Sharing the kinetic energy among the terms of the potential −10/r + r⁶

In the continuum in three dimensions, H = −∇² + V(r) (ħ = 1, mass ½), with V(r) = −10/r + r⁶. Bound the lowest level E for ℓ = 1, ℓ = 3 and ℓ = 5 by splitting H into two one-term problems. Errors, in brackets, are relative to the kinetic energy.

Bounds are rounded outwards (lower ones down, upper ones up), and the scaled levels ε are rounded down. Errors come from the printed numbers.

Give each term a share x of T = −∇². The lowest level of a sum is at least the sum of the lowest levels, which by scaling are 100ε/x for −10/r and x^(3/4) ε for r⁶. Each ε is the level for coefficients of unit size. It depends on λ, where the centrifugal term is (λ² − ¼)/r². For −1/r, ε = −1/(1 + 2λ)². Validated node counts bound ε from below in the other cases. The best shares make ⟨T⟩ equal in the pieces' own ground states. Next, λ²/r² can have its own shares y, so that a piece's kinetic part is proportional to x(−d²/dr² − 1/(4r²)) + yλ²/r², and its own λ is λ√(y/x). The best y make the pieces agree on ⟨1/r²⟩ too. Moments are uncertified, as is a piece's slack, which is its energy in the true state minus its lowest level. Errors are measured from the middle of the true level's interval.

For ℓ = 1, λ = 1.5, and the true level has −4.770 < E < −4.769, ⟨T⟩ ≈ 10.2 and ⟨1/r²⟩ ≈ 3.12. With ε = −0.0625 and 8.46549, equal shares give −12.50 + 5.03, or E ≥ −7.5 (27%), and ⟨T⟩ ≈ 25.0 and 7.55. Shares 0.807 and 0.193 give −7.745 + 2.465, or E ≥ −5.28 (5.0%), with ⟨T⟩ ≈ 9.60 and 9.58, and ⟨1/r²⟩ ≈ 3.20 and 2.28. With both kinds of share:
term | x | y | own λ | ε | level | ⟨1/r²⟩ | share of slack
−10/r | 0.54 | 0.884 | 1.9192 | −0.0427166 | −7.910 | 3.16 | 54%
r⁶ | 0.46 | 0.116 | 0.75325 | 5.30412 | 2.963 | 3.16 | 46%
This sums to E ≥ −4.95 (1.8%), so y removes 65% of the error. The radial function r exp(−½(r/b)²) has ⟨H⟩ ≈ 2.5/b² − 7.52253/b + 39.375b⁶. At b = 0.513 that is 9.500 − 14.664 + 0.718, so E ≤ −4.44 (3.2%). The radial function r exp(−½(r/b)^1.5) has ⟨H⟩ ≈ 1.21483/b² − 5.41573/b + 487.901b⁶. At b = 0.344 that is 10.266 − 15.743 + 0.809, so E ≤ −4.66 (1.1%).

For ℓ = 3, λ = 3.5, and the true level has 9.7225 < E < 9.7226, ⟨T⟩ ≈ 15.6 and ⟨1/r²⟩ ≈ 0.968. With ε = −0.015625 and 18.9027, equal shares give −3.13 + 11.24, or E ≥ 8.1 (10%), and ⟨T⟩ ≈ 6.25 and 16.9. Shares 0.317 and 0.683 give −4.929 + 14.202, or E ≥ 9.27 (2.9%), with ⟨T⟩ ≈ 15.5 and 15.6, and ⟨1/r²⟩ ≈ 1.11 and 0.920. With both kinds of share:
term | x | y | own λ | ε | level | ⟨1/r²⟩
−10/r | 0.078 | 0.377 | 7.6947 | −0.00372285 | −4.7729 | 0.970
r⁶ | 0.922 | 0.623 | 2.8770 | 15.3729 | 14.4645 | 0.971
This sums to E ≥ 9.691 (0.20%), so y removes 93% of the error. The radial function r³ exp(−½(r/b)^2.3) has ⟨H⟩ ≈ 6.29437/b² − 6.02575/b + 55.5878b⁶. At b = 0.635 that is 15.6101 − 9.4894 + 3.6444, so E ≤ 9.766 (0.28%).

For ℓ = 5, λ = 5.5, and the true level has 23.8050 < E < 23.8051, ⟨T⟩ ≈ 24.9 and ⟨1/r²⟩ ≈ 0.671. With ε = −1/144 and 31.7192, equal shares give −1.39 + 18.86, or E ≥ 17.4 (26%), and ⟨T⟩ ≈ 2.78 and 28.3. Shares 0.167 and 0.833 give −4.158 + 27.657, or E ≥ 23.49 (1.3%), with ⟨T⟩ ≈ 24.9 and 24.9, and ⟨1/r²⟩ ≈ 0.755 and 0.660. With both kinds of share:
term | x | y | own λ | ε | level | ⟨1/r²⟩
−10/r | 0.031 | 0.191 | 13.652 | −0.00124825 | −4.0266 | 0.672
r⁶ | 0.969 | 0.809 | 5.0255 | 28.4859 | 27.8210 | 0.671
This sums to E ≥ 23.794 (0.044%), so y removes 96% of the error. The radial function r⁵ exp(−½(r/b)^2.6) has ⟨H⟩ ≈ 12.5868/b² − 5.69827/b + 53.7635b⁶. At b = 0.711 that is 24.8987 − 8.0144 + 6.9455, so E ≤ 23.830 (0.10%).